Ground state of 11 particles with the Yukawa repulsion exp(−2r)/r on an open cylinder

11 identical classical particles lie on the cylinder ρ = 1, 0 ≤ z ≤ 2 (ρ is the distance from the z axis). Each of the 55 pairs adds v = exp(−2r)/r, with r the straight-line distance. Enclose the lowest energy E₀ over all configurations.

Bounds are rounded outwards (lower ones down, upper ones up). Gaps come from the printed bounds.

The tangent in r² at r = 2.1 gives v ≥ 0.025706 − 0.00421r² (rounded outwards). All points lie in a ball of squared radius 2, so Σ_pairs r² ≤ 242, and E₀ ≥ 0.395. A regular 11-gon at ρ = 1 has the distances 0.563, 1.081, 1.511, 1.819, 1.98. Unrounded, they give v = 0.575, 0.106, 0.0322, 0.0145, 0.00964, so E₀ ≤ 8.12.

The best of 600 numerical descents (point group C2v), with its particles grouped by place on the meridian, and with distances and energies from the unrounded positions:
particles | ρ | z | azimuths φ (°) | nearest r | Σv within
4 | 1 | 0 | 0 75 169 266 | 1.22 to 1.29 | 0.1975
3 | 1 | 1 | 118 217 317 | 1.24 to 1.29 | 0.0714
4 | 1 | 2 | 0 75 169 266 | 1.22 to 1.29 | 0.1975
Pairs between rows add 0.4036 (1 with 2), 0.0663 (1 with 3), 0.4036 (2 with 3). The total, verified and rounded up, gives E₀ ≤ 1.3399.

Let K(x, x′) = Σ_m K_m(s, s′) cos m(φ − φ′), s being the place on the meridian. If each K_m is a positive semidefinite form in a few functions of s, then Σ_ij K, with i = j included, is a sum of squares. Subtracting it and sharing the one-body terms among the pairs gives E₀ ≥ 55 min [v − 2K(x, x′) + W(x) + W(x′)] with W = −K(x, x)/10. With functions adapted to the trial configuration above, a semidefinite program picks K at sampled positions, and the minimum is then bounded rigorously on small cells that cover all positions. Its dual, the relaxed optimum, is a pair distribution that no configuration need have. The table gives its (uncertified) particle count and mean z in zones cut midway between the rows above. Gaps are relative to 11a|v′(a)| = 2.59, with a = 1.24 the median nearest distance.
functions for m = 0, 1, … | relaxed optimum | lower bound | gap | seconds
3 2 | 4.69 at 0.03, 1.74 at 1.02, 4.57 at 1.98 | 0.752 | 23% | 6.5
4 3 2 | 4.34 at 0.02, 2.33 at 1, 4.33 at 1.99 | 1.070 | 10% | 5.8
5 4 3 3 2 | 4.21 at 0.03, 2.58 at 1, 4.21 at 1.97 | 1.3076 | 1.2% | 7.1
7 6 5 5 4 3 2 | 4.24 at ≈0, 2.51 at 1, 4.25 at 2 | 1.3215 | 0.71% | 8.1
9 8 8 7 7 6 5 4 3 2 | 4.21 at ≈0, 2.59 at 1, 4.2 at 2 | 1.3269 | 0.50% | 11

A harmonic costs nothing on a thin ring where its own sum vanishes. On the trial's first row of 4, the unrounded angles give Σ_ij cos m(φ − φ′) = 0.07, 0.08, 0.77, 13.5, 1.09, 0.52, 4.54, 7.69, 1.81 for m = 1 to 9. Of the best kernel's gap of 0.0130 (with shares from unrounded values), 62% is the trial's Σ_ij K, led by m = 1 (27%), m = 0 (15%), m = 7 (6%) and m = 8 (5%). Passing from sampled positions to whole cells loses 3%, and the rest is pairs above the minimum.

The number n of particles with 0.5 < z < 1.5 is 3 in the trial and 2.59 in the best kernel's relaxed optimum. Once n is fixed, pairs with two, one or no particles there can have separate minima. For n = 3 a new kernel gives 3 × 0.0268372 + 24 × 0.024726 + 28 × 0.023435 ≥ 1.3301. One more kernel is made for n = 0 to 2 together and one for n = 4 to 11 together (48 s in all), and each n takes the best bound from any kernel, the earlier ones included:
n | E, at least
0 | 1.3649
1 | 1.3560
2 | 1.3313
3 | 1.3301
4 | 1.3807
5 | 1.4441
6 to 11 | 1.4973
Bounds above 1.3399 rule out all but n = 2 and 3 for a ground state. In all, 1.3301 ≤ E₀ ≤ 1.3399, a gap of 0.38% against the tangent's 36%.